Necessary and sufficient conditions for the well e^(−r) + 2e^(−3r/2) to bind

In the continuum in three dimensions, H = −∇² − g v(r) (ħ = 1, mass ½), with v(r) = e^(−r) + 2e^(−3r/2). For angular momenta ℓ = 0, 1, 2, 4, 5, 7 and 10, bound the coupling at which the first bound state appears.

Bounds and their coefficients are rounded outwards (lower bounds down, sufficient couplings up). The table of lower bounds and the errors come from the printed numbers.

With t = ln r and λ = ℓ + ½, a sector binds exactly when some w(t), which stands for √r times the radial function, has ∫(w′² + λ²w²) dt < g∫q w² dt, where q = r²v. Hölder's inequality and the sharp Sobolev inequality on the line then require g^p I(p) ≥ C(2λ)^(2p−1), with I(p) = ∫q^p dt and C = p^p Γ(p)²/((p − 1)^(p−1) Γ(2p)) (Glaser–Martin–Grosse–Thirring). p = 1 is Bargmann's condition.

I(1) = ∫ [r e^(−r) + 2r e^(−3r/2)] dr = 1 + 8/9 = 17/9 ≈ 1.88889, so g ≥ 18λ/17
I(5/4) = ∫ r^(3/2) (e^(−r) + 2e^(−3r/2))^(5/4) dr ≈ 1.66875, so g ≥ 1.7117λ^(6/5)
I(3/2) = ∫ r²(e^(−r) + 2e^(−3r/2))^(3/2) dr ≈ 1.50841, so g ≥ 1.9416λ^(4/3)
I(2) = ∫ [r³e^(−2r) + 4r³e^(−5r/2) + 4r³e^(−3r)] dr = 3/8 + 384/625 + 8/27 = 173569/135000 ≈ 1.28570, so g ≥ 2.0367λ^(3/2)
I(3) = ∫ [r⁵e^(−3r) + 6r⁵e^(−7r/2) + 12r⁵e^(−4r) + 8r⁵e^(−9r/2)] dr = 40/243 + 46080/117649 + 45/128 + 20480/177147 ≈ 1.02346, so g ≥ 1.9161λ^(5/3)
I(4) = ∫ [r⁷e^(−4r) + 8r⁷e^(−9r/2) + 24r⁷e^(−5r) + 32r⁷e^(−11r/2) + 16r⁷e^(−6r)] dr ≈ 0.866967, so g ≥ 1.7782λ^(7/4)
I(6) = ∫ [r¹¹e^(−6r) + 12r¹¹e^(−13r/2) + 60r¹¹e^(−7r) + 160r¹¹e^(−15r/2) + 240r¹¹e^(−8r) + 192r¹¹e^(−17r/2) + 64r¹¹e^(−9r)] dr ≈ 0.679540, so g ≥ 1.5912λ^(11/6)
p → ∞ is Hardy's bound. q peaks at r ≈ 1.62, where dq/dr = −r(r − 2)e^(−r) − r(3r − 4)e^(−3r/2) vanishes, and q ≤ 0.98146 gives g ≥ 1.0188λ².

The resulting lower bounds on g are:
ℓ | p = 1 | 5/4 | 3/2 | 2 | 3 | 4 | 6 | ∞
0 | 0.529 | 0.745 | 0.7705 | 0.720 | 0.603 | 0.528 | 0.446 | 0.254
1 | 1.58 | 2.78 | 3.33 | 3.741 | 3.766 | 3.61 | 3.34 | 2.29
2 | 2.64 | 5.13 | 6.58 | 8.05 | 8.823 | 8.838 | 8.53 | 6.36
4 | 4.76 | 10.4 | 14.4 | 19.4 | 23.5 | 24.72 | 25.077 | 20.6
5 | 5.82 | 13.2 | 18.8 | 26.2 | 32.8 | 35.1 | 36.229 | 30.8
7 | 7.94 | 19.2 | 28.5 | 41.8 | 55.0 | 60.4 | 63.97 | 57.3
10 | 11.1 | 28.7 | 44.6 | 69.2 | 96.4 | 108 | 118.5 | 112

As v never rises, the s wave also needs √g ∫√v dr ≥ π/2 (Calogero–Cohn), and ∫√v dr ≈ 2.79743 gives g ≥ 0.315. Martin's s-wave condition is g² ∫v dr ∫r²v dr ≥ 1. Here ∫v dr = 1 + 4/3 = 7/3 ≈ 2.33333 and ∫r²v dr = 2 + 32/27 = 86/27 ≈ 3.18519, so g ≥ 0.366.

Any trial w gives a sufficient coupling, the left side's integral over the right's. Calogero's has a kink at r = R, and the Sobolev optimizers are smooth.
ℓ = 0: √min(r/R, R/r) with R = 1.5 gives 1/1.1090, or 0.902. √sech(ln(r/1.4)) gives (3π/8)/1.520204, or 0.77496.
ℓ = 1: min(r/R, R/r)^(3/2) with R = 1.6 gives 3/0.56505, or 5.31. sech²(3 ln(r/1.5)/4) gives (24/5)/1.24487, or 3.856.
ℓ = 2: min(r/R, R/r)^(5/2) with R = 1.6 gives 5/0.36849, or 13.57. sech³(5 ln(r/1.5)/6) gives (64/7)/1.02563, or 8.915.
ℓ = 4: min(r/R, R/r)^(9/2) with R = 1.6 gives 9/0.21345, or 42.2. sech⁵(9 ln(r/1.5)/10) gives (1536/77)/0.793108, or 25.152.
ℓ = 5: min(r/R, R/r)^(11/2) with R = 1.6 gives 11/0.17585, or 62.6. sech⁵(11 ln(r/1.6)/10) gives (512/21)/0.671296, or 36.320.
ℓ = 7: min(r/R, R/r)^(15/2) with R = 1.6 gives 15/0.12981, or 115.6. sech⁸(15 ln(r/1.6)/16) gives (98304/2431)/0.624504, or 64.752.
ℓ = 10: min(r/R, R/r)^(21/2) with R = 1.6 gives 21/0.093079, or 226. sech⁸(21 ln(r/1.6)/16) gives (688128/12155)/0.459983, or 123.08.

A validated node count gives the true thresholds, and relative errors are measured from the middle of its interval. The table has them for the better upper bound and for the best finite p above. Its last columns share out the latter's loss, unless that is negligible, between the two inequalities, in the true state (uncertified).
ℓ | between | upper bound's error | p | its error | Hölder's share | Sobolev's
0 | 0.774252 and 0.774253 | 0.091% | 3/2 | 0.48% | 85% | 15%
1 | 3.8177 and 3.8178 | 1.0% | 3 | 1.4% | 62% | 38%
2 | 8.8821 and 8.8822 | 0.37% | 4 | 0.50% | 61% | 39%
4 | 25.1095 and 25.1096 | 0.17% | 6 | 0.13% | 61% | 39%
5 | 36.2774 and 36.2775 | 0.12% | 6 | 0.13% | 61% | 39%
7 | 64.7246 and 64.7247 | 0.042% | 6 | 1.2% | 53% | 47%
10 | 122.676 and 122.677 | 0.33% | 6 | 3.4% | 53% | 47%